Borromean windows of ABCD and its parts, in barrier-ringed wells

Particles move in the three-dimensional continuum at zero total momentum, with H = Σkᵢpᵢ² + gΣxᵢⱼ v(rᵢⱼ), p = −i∇ and v(r) = −exp(−r²) + 0.3 exp(−(r/1.5)²). Here k = ħ²/2m is 1 for A, 1 for B, 1 for C and 1/2 for D, and x is 1 for AB, 1 for AC, 0.52 for AD, 0.5 for BC, 0.6 for BD and 0 for CD. For ABC, ABD, ACD, BCD and ABCD, numbered as written, bound the critical g above which H has negative spectrum. Which can be bound while none of their parts is?

Bounds are rounded outwards (lower ones down, upper ones up), which can only narrow a proved window. The table's ratios come from the printed bounds, and are also rounded outwards.

Counting nodes at zero energy shows that p² + gv first binds at g₀ ∈ [6.4118, 6.4119]. So a pair binds at g₀(kᵢ + kⱼ)/x, which is in [12.823, 12.824] for AB, [12.823, 12.824] for AC, [18.495, 18.496] for AD, [25.647, 25.648] for BC and [16.029, 16.030] for BD.
If the kinetic energy T is at least Σaᵢⱼpᵢⱼ², with each pᵢⱼ conjugate to rᵢⱼ, then H ≥ 0 for g ≤ g₀ min(a/x). The naive shares (kᵢ + kⱼ)/(number of bodies − 1) drop each pair's overall motion, and Hall and Post's (kᵢ + kⱼ)(mᵢ + mⱼ)/Σm do not. Better still, take a simplex with squared edges Dᵢⱼ, put (Dⱼₗ − Dᵢₗ)/2Dᵢⱼ of each spectator's pₗ into pᵢⱼ, match T whenever pᵢ = −pⱼ and the rest vanish, and tune D until a is nearly proportional to x. Shares and their equations are exact rationals, used unrounded, and decimals of a/x are rounded down. In the other direction, a trial state has negative energy above g = ⟨T⟩/⟨−Σxv⟩.

ABC. For AB, AC and BC, the naive a/x = (1, 1, 2) gives 6.411, and Hall and Post's (4/3, 4/3, 8/3) gives 8.549. Edges D₁₂ = 21, D₁₃ = 21 and D₂₃ = 26 give p₁₂ = (p₁ − p₂)/2 + (5/42)p₃, p₁₃ = (p₁ − p₃)/2 + (5/42)p₂ and p₂₃ = (p₂ − p₃)/2. Matching needs
a₁₂ + (64/441) a₁₃ + (1/4) a₂₃ = 2
(64/441) a₁₂ + a₁₃ + (1/4) a₂₃ = 2
(169/441) a₁₂ + (169/441) a₁₃ + a₂₃ = 2
so T = (1323/841) p₁₂² + (1323/841) p₁₃² + (668/841) p₂₃². Now a/x ≥ (1.573, 1.573, 1.588), and nothing binds up to 10.085.

ABD. For AB, AD and BD, the naive a/x = (1, 1.442, 5/4) gives 6.411, and Hall and Post's (1, 2.163, 15/8) gives 6.411. Edges D₁₂ = 60, D₁₃ = 62 and D₂₃ = 59 give p₁₂ = (p₁ − p₂)/2 − (1/40)p₃, p₁₃ = (p₁ − p₃)/2 − (1/124)p₂ and p₂₃ = (p₂ − p₃)/2 + (1/59)p₁. Matching needs
a₁₂ + 0.2581 a₁₃ + 0.2333 a₂₃ ≈ 2
0.2756 a₁₂ + a₁₃ + 0.2672 a₂₃ ≈ 1.5
0.2256 a₁₂ + 0.2420 a₁₃ + a₂₃ ≈ 1.5
so T ≈ 1.568 p₁₂² + 0.8141 p₁₃² + 0.9491 p₂₃². Now a/x ≥ (1.568, 1.565, 1.581), and nothing binds up to 10.034.

ACD. For AC and AD, the naive a/x = (1, 1.442) gives 6.411, and Hall and Post's (1, 2.163) gives 6.411. Edges D₁₂ = 41, D₁₃ = 402 and D₂₃ = 404 give p₁₂ = (p₁ − p₂)/2 + (1/41)p₃, p₁₃ = (p₁ − p₃)/2 + (121/268)p₂ and p₂₃ = (p₂ − p₃)/2 + (361/808)p₁. Matching needs
a₁₂ + 0.0024 a₁₃ + 0.0028 a₂₃ ≈ 2
0.2262 a₁₂ + a₁₃ + 0.8964 a₂₃ ≈ 1.5
0.2750 a₁₂ + 0.9053 a₁₃ + a₂₃ ≈ 1.5
so T ≈ 1.998 p₁₂² + 1.040 p₁₃² + 0.009443 p₂₃². Now a/x ≥ (1.997, 1.999), and nothing binds up to 12.804.

BCD. For BC and BD, the naive a/x = (2, 5/4) gives 8.014, and Hall and Post's (2, 15/8) gives 12.022. Better, C's motion relative to BD has the kinetic coefficient 4/3, which its own pairs can share, and that holds them unbound up to g₀ × (4/3)/0.5 ≥ 17.098. So BD's bound, 16.029, applies to BCD too.

ABCD. For AB, AC, AD, BC and BD, the naive a/x = (2/3, 2/3, 25/26, 4/3, 5/6) gives 4.274, and Hall and Post's (4/5, 4/5, 45/26, 8/5, 3/2) gives 5.129. Edges D₁₂ = 124, D₁₃ = 157, D₁₄ = 138, D₂₃ = 178, D₂₄ = 137 and D₃₄ = 192 give p₁₂ = (p₁ − p₂)/2 + (21/248)p₃ − (1/248)p₄, p₁₃ = (p₁ − p₃)/2 + (27/157)(p₂ + p₄), p₁₄ = (p₁ − p₄)/2 + (13/276)p₂ + (35/276)p₃, p₂₃ = (p₂ − p₃)/2 + (33/356)p₁ + (55/356)p₄, p₂₄ = (p₂ − p₄)/2 + (7/137)(p₁ + p₃) and p₃₄ = (p₃ − p₄)/2 − (19/384)p₁ − (41/384)p₂. Matching needs
a₁₂ + 0.1076 a₁₃ + 0.2051 a₁₄ + 0.1659 a₂₃ + 0.2015 a₂₄ + 0.0033 a₃₄ ≈ 2
0.1725 a₁₂ + a₁₃ + 0.1393 a₁₄ + 0.3513 a₂₃ + 0.3019 a₃₄ ≈ 2
0.2540 a₁₂ + 0.1076 a₁₃ + a₁₄ + 0.0038 a₂₃ + 0.3037 a₂₄ + 0.2030 a₃₄ ≈ 1.5
0.3418 a₁₂ + 0.4515 a₁₃ + 0.0064 a₁₄ + a₂₃ + 0.2015 a₂₄ + 0.3682 a₃₄ ≈ 2
0.2460 a₁₂ + 0.2993 a₁₄ + 0.1194 a₂₃ + a₂₄ + 0.1546 a₃₄ ≈ 1.5
0.0079 a₁₂ + 0.4515 a₁₃ + 0.3929 a₁₄ + 0.4284 a₂₃ + 0.3037 a₂₄ + a₃₄ ≈ 1.5
so T ≈ 1.412 p₁₂² + 1.405 p₁₃² + 0.7277 p₁₄² + 0.7038 p₂₃² + 0.8496 p₂₄² + 0.008958 p₃₄². Now a/x ≥ (1.411, 1.405, 1.399, 1.407, 1.415), and nothing binds up to 8.970.

Sums of correlated Gaussians (their number and time in brackets) give upper bounds. A cluster also has negative spectrum once any part of it does, which gives the better upper bound 12.824 for ACD (from AC) and 16.030 for BCD (from BD). The last column is the critical g relative to the g at which one of the cluster's pairs first binds, so it is at most 1.
cluster | critical g ≥ | ≤, small basis | ≤, large basis | ratio
ABC | 10.085 | 11.519 (8, 0.1 s) | 11.462 (32, 1.2 s) | [0.786, 0.894]
ABD | 10.034 | 11.564 (8, 0.1 s) | 11.515 (32, 0.7 s) | [0.782, 0.898]
ACD | 12.804 | 12.926 (8, 0.1 s) | 12.833 (32, 0.9 s) | [0.998, 1.000]
BCD | 16.029 | 16.203 (8, 0.1 s) | 16.037 (32, 0.9 s) | [0.999, 1.000]
ABCD | 8.970 | 10.652 (10, 0.3 s) | 10.583 (48, 3.0 s) | [0.699, 0.826]
ABC is bound with no bound part for 11.462 < g ≤ 12.823. ABD is bound with no bound part for 11.515 < g ≤ 12.823. For ACD no window below the pair's 12.823 is proved. BCD has exactly the critical g of BD, and so no window. ABCD has negative spectrum before any pair does, but ABD is only excluded up to 10.034, so which of them binds first is undecided.